Ground-state bootstrap of a double well coupled to two harmonic modes

On the whole of ℝ³, with ħ = 1, H = ½(p_x² + p_y² + p_z²) + V and
  V = 0.25(x² − 1)² + 0.5y² + 3x²y² + 0.25(z − y)².
Bound the ground energy E₀ on both sides.

Bounds, including derived ones, are rounded outwards (lower ones down, upper ones up). Widths and growth factors come from the printed numbers, and keep two significant digits.

Expanded, V = 0.25x⁴ + 3x²y² − 0.5x² + 0.75y² − 0.5yz + 0.25z² + 0.25. The ground state is invariant under x → −x and (y, z) → (−y, −z). The partial derivatives of V are
  V_x = x³ + 6xy² − x
  V_y = 6x²y + 1.5y − 0.5z
  V_z = −0.5y + 0.5z
Stationarity, ⟨[H, O]⟩ = 0, gives
  O = xp_x: ⟨p_x²⟩ = ⟨x⁴⟩ + 6⟨x²y²⟩ − ⟨x²⟩
  O = yp_y: ⟨p_y²⟩ = 6⟨x²y²⟩ + 1.5⟨y²⟩ − 0.5⟨yz⟩
  O = zp_z: ⟨p_z²⟩ = −0.5⟨yz⟩ + 0.5⟨z²⟩
  O = yp_z − zp_y: −6⟨x²yz⟩ − 0.5⟨y²⟩ − ⟨yz⟩ + 0.5⟨z²⟩ = 0
So E₀ = ⟨ε⟩, with ε = 0.75x⁴ + 9x²y² − x² + 1.5y² − yz + 0.5z² + 0.25.

Every state has ⟨O†O⟩ ≥ 0, and the ground state also has ⟨O†[H, O]⟩ ≥ 0, as O cannot lower its energy. For O = ∂_x + W, with a polynomial W, these are ⟨P⟩ ≥ 0 and ⟨N⟩ ≥ 0, where
  P = xV_x + W² − W_x, N = ½V_xx − 2WV_x + 0.5|∇W|², and likewise in the other variables.

From below:
  O = ∂_x + 0.4x: P₁ = x⁴ + 6x²y² − 0.84x² − 0.4
  O = ∂_y + 1.1y − 0.3z: P₂ = 6x²y² + 2.71y² − 1.16yz + 0.09z² − 1.1
  O = ∂_z − 0.3y + 0.6z: P₃ = 0.09y² − 0.86yz + 0.86z² − 0.6
  ε − 0.5P₁ − 0.5P₂ − 0.5P₃ = 0.25x⁴ + 3x²y² − 0.58x² + 0.1y² + 0.01yz + 0.025z² + 1.3
This equals 0.94 + 3x²y² + Σ vᵀGv, where the positive pivots of G's Gaussian elimination show that it is a sum of squares:
  v = (x², 1), G = [0.25, −0.29; −0.29, 0.36], pivots ≈ 0.25, 0.024
  v = (z, y), G = [0.025, 0.005; 0.005, 0.1], pivots ≈ 0.025, 0.099
Hence E₀ ≥ 0.94.

Give weight 1 to x and y and weight 2 to z and each momentum. Both conditions, for all O up to a total weight, and stationarity, for products of two such O, form a semidefinite program in the moments. Its least and greatest ⟨H⟩ bound E₀, and its duals are checked exactly. The width between the bounds is relative to the zero-point energy, E₀ − min V ≈ 1.76.

constraints | free moments | lower | upper | width | seconds
⟨V⟩ with position moments only | 7 | 0 | none | — | 0.08
weight 2, without ⟨O†[H, O]⟩ ≥ 0 | 7 | 1.03 | none | — | 0.1
weight 2 (10 operators) | 7 | 1.03 | 3.42 | 1.4 | 0.2
weight 3 (22 operators) | 20 | 1.7495 | 1.845 | 0.054 | 0.3
weight 4 (49 operators) | 38 | 1.758782 | 1.7604 | 9.2×10⁻⁴ | 0.8
weight 5 (91 operators) | 81 | 1.75885231 | 1.7588564 | 2.3×10⁻⁶ | 5
weight 6 (168 operators) | 131 | 1.75885278 | 1.75885281 | 1.7×10⁻⁸ | 38

Trial states give E₀ ≤ 1.819 (Hartree product) and E₀ ≤ 1.75885280 (24 oscillator states a variable). The bootstrap's upper bound passes the first at weight 4.

With constraints left out at weight 4, each bound's distance from the opposite end of the best interval, [1.75885278, 1.75885280], grows by the factor in brackets:

restriction | lower | upper
no product of two momenta | 1.75798 (×12) | 1.7617 (×1.8)
no O above weight 2 mixes variables | 1.703 (×790) | 2.01 (×160)
no O above weight 2 mixes three variables | 1.75874 (×1.6) | 1.7610 (×1.4)
⟨O†O⟩ only without momenta | 1.40 (×5100) | 1.855 (×62)
no O of weight 4 acts on z | 1.75854 (×4.4) | 1.7632 (×2.8)

The same constraints bound other means. The further columns are uncertified.

mean of | certified at weight 4 | a loose optimum at weight 2, without ⟨O†[H, O]⟩ ≥ 0 | Hartree product state
x² | [0.4169, 0.4197] | 1.180 | 0.40
y² | [0.2867, 0.2880] | 0.46 | 0.25
z² | [0.76372, 0.76426] | 0.84 | 0.71
x²y² | [0.09184, 0.09231] | 0 within 10⁻⁴ | 0.10
yz | [0.08603, 0.08675] | 0.19 | 0 within 10⁻⁴
x²z² | [0.3139, 0.3159] | not fixed | 0.28
x⁴ | [0.4945, 0.4990] | 1.392 | 0.43
p_x² | [0.6299, 0.6319] | 0.21 | 0.64

The loose optimum has ⟨x⁴⟩/⟨x²⟩² = 1.00, as if |x| took a single value, while the true ratio is in [2.807, 2.872]. The covariance of x² and y² is in [−0.0291, −0.0272], so they are anticorrelated. The harmonic approximation min V + ½Σω, with min V ≈ 0 and ω ≈ 0.68, 1.41, 2.75, gives 2.42, which is provably too high.